At which order in the interaction does each density-matrix bound fail? HBeGeH₃, (4e, 6o)

The model geometry is C3v, with these bond lengths in Å: Be–Ge 2.21; Be–H1 1.35; Ge–H2, Ge–H3, Ge–H4 1.54. Angles: Ge–Be–H1 180°, H2–Ge–Be 113°. H is the Coulomb Hamiltonian of 4 electrons in the 6 active orbitals of a ¹A′ CASSCF/cc-pVDZ solution, with 18 inner orbitals (13 a′, 5 a″) kept full. The orbitals listed are the canonical Hartree–Fock orbitals of this H. This finite model is defined by its integrals in double precision, and its lower bounds say nothing about the continuum.

Orbitals (Cs labels; main atomic weights; outer means beyond the valence shells):
1 (a′): σ(Be–H1); H1 1s 51%, Be 2s 38%
2 (a′): σ(Be–Ge); Ge 4p 45%, H1 1s 19%, Be 2p 14%
3 (a′): mixed; Be 2p 51%, Ge 4p 16%, non-valence 21%
4 (a′): σ*(Be–H1); Be 2s 36%, Be 2p 30%, H1 1s 28%
5 (a″): partly outer
6 (a′): outer

The determinant Φ with occupations |220000⟩ lies at −2092.2726 hartree. E is H's lowest singlet eigenvalue, in millihartree (mEh) from there, and −E will be called the correlation energy. Now let F be Φ's Fock operator and H(λ) = F + λ(H − F), with integrals again in double precision. E(λ) is its lowest singlet eigenvalue minus ⟨Φ|H(λ)|Φ⟩. How do the lower bounds on E(λ)/λ² depend on λ?

Energy bounds are rounded outwards (lower ones down, upper ones up). The gaps and percentages that follow come from the printed numbers, and are rounded up where marked ≤.

⟨H⟩ is linear in the one- and two-electron density matrices (the moments), so its minimum under conditions that every state obeys is a lower bound, here certified in interval arithmetic. The minimizing moments are called the optimum. With annihilators a, occupations n = a†a and their total N, ⟨B†B⟩ ≥ 0 for any linear combination B of monomials aa (D), a†a† (Q) or a†a (G). For aaa (T1) or a†aa (T2), the three-electron terms cancel in ⟨B†B + BB†⟩ ≥ 0. The moments are spin-invariant, and obey the sum rules ⟨X(N − 4)⟩ = ⟨XS_z⟩ = 0 for X = 1 or a†a.

The orbital energies are −483, −410, 201, 613, 627, 669 mEh. As λ → 0, E/λ² tends to the MP2 energy. In it, moving electrons i,j → a,b gives −c(x² + y² − xy)/Δ, with the repulsion integrals x = (i,a|j,b) and y = (i,b|j,a), the rise Δ in orbital energies, and c = 1, 2 or 4 orderings of the indices. The largest terms are:
1,1 → 4,4: (1,4|1,4) = 105, so −105²/2192 = −5.0
1,1 → 5,5: (1,5|1,5) = 85, so −85²/2220 = −3.3
1,2 → 4,4: (1,4|2,4) = −53, so −2×53²/2119 = −2.7
1,1 → 6,6: (1,6|1,6) = 72, so −72²/2304 = −2.3
2,2 → 3,3: (2,3|2,3) = 49, so −49²/1222 = −2.0
1,2 → 5,5: (1,5|2,5) = −36, so −2×36²/2147 = −1.2
1,2 → 3,6: (1,3|2,6) = 26 and (1,6|2,3) = 10, so −4×(26² + 10² − 26×10)/1763 = −1.2
From unrounded integrals, all terms add up to −22.65 (uncertified).

Bounds on E/λ², from above by the numerically exact full-CI state Ψ, with each gap as a share of that correlation energy. Pauli caps each spin orbital at one electron, and – was not solved.
λ | weight of Φ | upper | D+Pauli | DQ | DG | DQG | DQG+T1 | DQG+T1+T2
1/32 | 0.99999 | −22.8938 | −17518 (76419%) | −37.88 (65%) | −23.0664 (0.75%) | −22.9816 (0.38%) | −22.9385 (0.20%) | –
1/16 | 0.99995 | −23.1404 | −8785 (37864%) | −38.15 (65%) | −23.3179 (0.77%) | −23.2299 (0.39%) | −23.1857 (0.20%) | –
1/8 | 0.9998 | −23.6494 | −4419 (18585%) | −38.71 (64%) | −23.8384 (0.80%) | −23.7432 (0.40%) | −23.6965 (0.20%) | −23.6495 (≤ 0.00043%)
1/4 | 0.9991 | −24.7349 | −2237 (8944%) | −39.89 (61%) | −24.954 (0.89%) | −24.8426 (0.44%) | −24.7881 (0.22%) | −24.7350 (≤ 0.00041%)
1/2 | 0.9957 | −27.2201 | −1149 (4121%) | −42.55 (56%) | −27.527 (1.1%) | −27.3836 (0.60%) | −27.2990 (0.29%) | −27.2202 (≤ 0.00037%)
1 | 0.973 | −33.9505 | −613 (1706%) | −49.94 (47%) | −34.610 (1.9%) | −34.417 (1.4%) | −34.188 (0.70%) | −33.9518 (0.0038%)
2 | 0.606 | −64.763 | −365 (464%) | −207.9 (221%) | −73.21 (13%) | −71.17 (9.9%) | −66.97 (3.4%) | −65.006 (0.38%)
−1/2 | 0.9979 | −19.3647 | −624 (3122%) | −36.35 (88%) | −19.583 (1.1%) | −19.4724 (0.56%) | −19.4252 (0.31%) | −19.3649 (≤ 0.0011%)
−1 | 0.994 | −16.8948 | −340 (1912%) | −35.50 (110%) | −17.221 (1.9%) | −17.0636 (1.0%) | −16.9967 (0.60%) | −16.8950 (≤ 0.0012%)
seconds at λ = 1 | – | – | 0.02 | 0.03 | 0.05 | 0.06 | 0.09 | 0.6

If a gap in E goes as λᵖ, then doubling λ multiplies the gap in E/λ² by 2ᵖ⁻².
conditions | λ | p
D+Pauli | 1/32 to 1/16 | 2 + log₂(8761.8596/17495.1062) = 1.0
DQ | 1/32 to 1/16 | 2 + log₂(15.0096/14.9862) = 2.0
DG | 1/32 to 1/16 | 2 + log₂(0.1775/0.1726) = 2.0
DQG | 1/32 to 1/16 | 2 + log₂(0.0895/0.0878) = 2.0
DQG+T1 | 1/32 to 1/16 | 2 + log₂(0.0453/0.0447) = 2.0
To judge by these couplings: D+Pauli fails already at first order; DQ, DG, DQG and DQG+T1 get the second-order (MP2) term wrong; DQG+T1+T2 is too tight to measure.

An eigenvalue is the least value of a condition's mean square over B with coefficients of norm 1. These are uncertified, like the moments below (– if above −10⁻⁵).
λ | 1/8 | 1/4 | 1/2 | 1 | 2 | −1/2 | −1
G at the DQ optimum | −0.00063 | −0.0027 | −0.013 | −0.076 | −0.86 | −0.0089 | −0.030
T1 at the DQG optimum | −0.00002 | −0.00011 | −0.00058 | −0.0034 | −0.056 | −0.00011 | −0.00032
T2 at the DQG optimum | −0.00005 | −0.00023 | −0.0012 | −0.0079 | −0.055 | −0.00023 | −0.00077

At λ = 1/4, the DQ optimum violates G, for example on orbitals 1 [σ(Be–H1)] and 2 [σ(Be–Ge)]. Take B₁ = a†₁↑a₂↑ and B₂ = a†₂↓a₁↓.
rounded mean of | Ψ | DQ
B₁†B₁ = (1−n₁↑)n₂↑ = n₂↑ − n₁↑n₂↑ | 0.00055 | 0.00009
B₂†B₂ = n₁↓(1−n₂↓) = n₁↓ − n₁↓n₂↓ | 0.00033 | 0.00004
B₁†B₂ = a†₂↑a₁↑a†₂↓a₁↓ = a†₂↑a†₂↓a₁↓a₁↑ | 0.00016 | 0.00041
In the last column the cross term's size exceeds the Cauchy–Schwarz limit √(0.00009×0.00004) = 0.00006. For B = B₁ − B₂, ⟨B†B⟩ = 0.00009 + 0.00004 − 2×0.00041 = −0.00069, against 0.00056 in Ψ.

At λ = 1/4, the DQG optimum violates T1, for example on orbitals 1 [σ(Be–H1)], 3 [mixed], 4 [σ*(Be–H1)], 5 [partly outer] and 6 [outer]. Take B₁ = a₅↓a₅↑a₃↑, B₂ = a₆↓a₆↑a₃↑, B₃ = a₄↓a₄↑a₃↑ and B₄ = a₃↑a₁↓a₁↑ (braces are anticommutators).
rounded mean of | Ψ | DQG
{B₁†, B₁} = n₃↑n₅↑n₅↓ + (1−n₃↑)(1−n₅↑)(1−n₅↓) = 1 − n₃↑ − n₅↑ − n₅↓ + n₃↑n₅↑ + n₃↑n₅↓ + n₅↑n₅↓ | 0.99956 | 0.99978
{B₂†, B₂} = n₃↑n₆↑n₆↓ + (1−n₃↑)(1−n₆↑)(1−n₆↓) | 0.99955 | 0.99958
{B₃†, B₃} = n₃↑n₄↑n₄↓ + (1−n₃↑)(1−n₄↑)(1−n₄↓) | 0.99943 | 0.99949
{B₄†, B₄} = n₁↑n₁↓n₃↑ + (1−n₁↑)(1−n₁↓)(1−n₃↑) | 0.00050 | 0.00030
{B₁†, B₂} = [n₃↑ + (1−n₃↑)]a†₅↑a†₅↓a₆↓a₆↑ = a†₅↑a†₅↓a₆↓a₆↑ | 0.00013 | 0.00013
{B₁†, B₃} = [n₃↑ + (1−n₃↑)]a†₅↑a†₅↓a₄↓a₄↑ = a†₅↑a†₅↓a₄↓a₄↑ | 0.00021 | 0.00021
{B₁†, B₄} = [n₃↑ + (1−n₃↑)]a†₅↑a†₅↓a₁↓a₁↑ = a†₅↑a†₅↓a₁↓a₁↑ | −0.01037 | −0.01051
{B₂†, B₃} = [n₃↑ + (1−n₃↑)]a†₆↑a†₆↓a₄↓a₄↑ = a†₆↑a†₆↓a₄↓a₄↑ | 0.00018 | 0.00019
{B₂†, B₄} = [n₃↑ + (1−n₃↑)]a†₆↑a†₆↓a₁↓a₁↑ = a†₆↑a†₆↓a₁↓a₁↑ | −0.00838 | −0.00860
{B₃†, B₄} = [n₃↑ + (1−n₃↑)]a†₄↑a†₄↓a₁↓a₁↑ = a†₄↑a†₄↓a₁↓a₁↑ | −0.01303 | −0.01309
For B = B₁ + B₂ + B₃ + 79B₄, the last column gives ⟨B†B + BB†⟩ = 0.99978 + 0.99958 + 0.99949 + 6241×0.00030 + 2×0.00013 + 2×0.00021 − 158×0.01051 + 2×0.00019 − 158×0.00860 − 158×0.01309 = −0.21539, against 1.09884 in Ψ.

At λ = 1/4, the DQG optimum violates T2, for example on orbitals 3 [mixed], 4 [σ*(Be–H1)] and 5 [partly outer]. Take B₁ = a†₄↓a₅↑a₃↑ and B₂ = a†₅↓a₄↑a₃↑.
rounded mean of | Ψ | DQG
{B₁†, B₁} = n₃↑(1−n₄↓)n₅↑ + (1−n₃↑)n₄↓(1−n₅↑) = n₄↓ − n₃↑n₄↓ + n₃↑n₅↑ − n₄↓n₅↑ | 0.000289 | 0.000369
{B₂†, B₂} = n₃↑n₄↑(1−n₅↓) + (1−n₃↑)(1−n₄↑)n₅↓ | 0.000154 | 0.000073
{B₁†, B₂} = −[n₃↑ + (1−n₃↑)]a†₅↑a†₅↓a₄↓a₄↑ = −a†₅↑a†₅↓a₄↓a₄↑ | −0.000209 | −0.000209
In the last column the cross term's size exceeds the Cauchy–Schwarz limit √(0.000369×0.000073) = 0.000164. For B = B₁ + 2B₂, ⟨B†B + BB†⟩ = 0.000369 + 4×0.000073 − 4×0.000209 = −0.000175, against 0.000069 in Ψ.

At λ = 2, the DQ optimum violates G, for example on orbitals 1 [σ(Be–H1)], 2 [σ(Be–Ge)], 3 [mixed] and 6 [outer]. Take B₁ = a†₁↑a₃↓ and B₂ = a†₂↑a₆↓.
rounded mean of | Ψ | DQ
B₁†B₁ = (1−n₁↑)n₃↓ = n₃↓ − n₁↑n₃↓ | 0.086 | 0.143
B₂†B₂ = (1−n₂↑)n₆↓ = n₆↓ − n₂↑n₆↓ | 0.022 | −0.024
B₁†B₂ = a†₃↓a₁↑a†₂↑a₆↓ = −a†₂↑a†₃↓a₆↓a₁↑ | 0.022 | 0.217
The last column's −0.024 for B₂ is already impossible, and the cross term makes it worse. For B = B₁ − B₂, ⟨B†B⟩ = 0.143 − 0.024 − 2×0.217 = −0.315, against 0.064 in Ψ.

The DQ gap is 24 times the DG gap with repulsion (λ = 1), and 57 times it with attraction (λ = −1).